Slowest relaxation of a stirred mixture of 2 species

N particles react by
2A ⇌ A + B, k = 6 forward, 3 back
2A ⇌ 2B, k = 4 forward, 1 back
A + B ⇌ 2B, k = 2 forward, 1 back
at rates k·nn′/N, or k·n(n − 1)/N for like reactants. Bound the master equation's least nonzero decay rate Δ, over all compositions, as N → ∞.

All bounds are rounded outwards (lower ones down, upper ones up). The percentage width comes from the printed bounds.

Write dp/dt = −Hp/N. Detailed balance holds at A:B = 1:2, so H is similar to a sum of positive terms hᵢⱼ, one for each pair of particles. Two particles: H = [[20,−3,−2], [−12,5,−2], [−8,−2,4]] on AA,AB,BB. So a pair term has norm at most 22.64.

Upper bounds. The fractions obey a′ = −14a² + ab + 3b², b′ = 14a² − ab − 3b². Near an equilibrium, linear observables are eigenfunctions up to an error of order 1/√N, so each nonzero eigenvalue x of the linearized dynamics is at least Δ. Its matrix is minus the Jacobian. For example, by composition A:B,
1:2 has [[26,−13], [−26,13]]/3, x(x − 13) = 0, so Δ ≤ 13.

Lower bounds. H² sums products of pair terms that coincide (≥ 0), share one particle (T) or are disjoint (R ≥ 0). If T + tR ≥ κH for n particles and some fixed t, averaging over the n-subsets of N particles gives T + tR(n − 3)/(N − 3) ≥ κH(N − 2)/(n − 2). For large N the left side is at most H², so Δ ≥ κ/(n − 2). For n = 3, κ is the least generalized eigenvalue away from the zero mode. On the class of connected states on which H acts:
AAA,AAB,ABB,BBB: H = [[60,−6,−2,0], [−36,30,−8,−6], [−24,−16,14,−6], [0,−8,−4,12]], T = [[2508,−366,−58,48], [−2196,710,−120,−78], [−696,−240,230,−78], [384,−104,−52,108]], 7κ³ − 478κ² + 8455κ − 40800 = 0, κ = 8.079
So Δ ≥ 8.07.
For n = 4, t = 1, κ is the least generalized eigenvalue away from the zero mode. On the class of connected states on which H acts:
AAAA,AAAB,AABB,ABBB,BBBB: H = [[120,−9,−2,0,0], [−72,75,−14,−6,0], [−48,−42,44,−15,−12], [0,−24,−20,27,−12], [0,0,−8,−6,24]], T + R = [[12432,−1458,−160,84,24], [−11664,5454,−1124,−276,240], [−3840,−3372,2268,−546,−384], [2688,−1104,−728,942,−408], [384,480,−256,−204,528]], κ = 18.53
So Δ ≥ 9.26.

Lower bounds on Δ as n grows. Knabe's version uses only the n-particle gap ε and the pair term's norm, and the other columns are κ/(n − 2):
n | largest matrix | gap ε of H ≥ | Knabe (ε − 22.64)/(n − 2) | t = 0 | t = 1 | t = 100 | seconds
3 | 4 | 16.44 | none | 8.07 | 8.07 | 8.07 | 0.02
4 | 5 | 29.27 | 3.315 | 8.17 | 9.26 | 12.88 | 0.01
5 | 6 | 43.35 | 6.90 | 8.22 | 10.1 | 12.945 | 0.02
7 | 8 | 71.08 | 9.688 | 8.28 | 11.1 | 12.974 | 0.01
10 | 11 | 110.9 | 11.0325 | 8.32 | 11.7 | 12.985 | 0.02
15 | 16 | 176.4 | 11.8 | 8.35 | 12.24 | 12.9916 | 0.02
25 | 26 | 306.7 | 12.3 | 8.37 | 12.57 | 12.9954 | 0.02

So 12.9954 ≤ Δ ≤ 13, a width of 0.035% of the upper bound. A worst state (uncertified) at n = 25, t = 100 has mean composition 35:65%, against 33:67% for the best equilibrium above.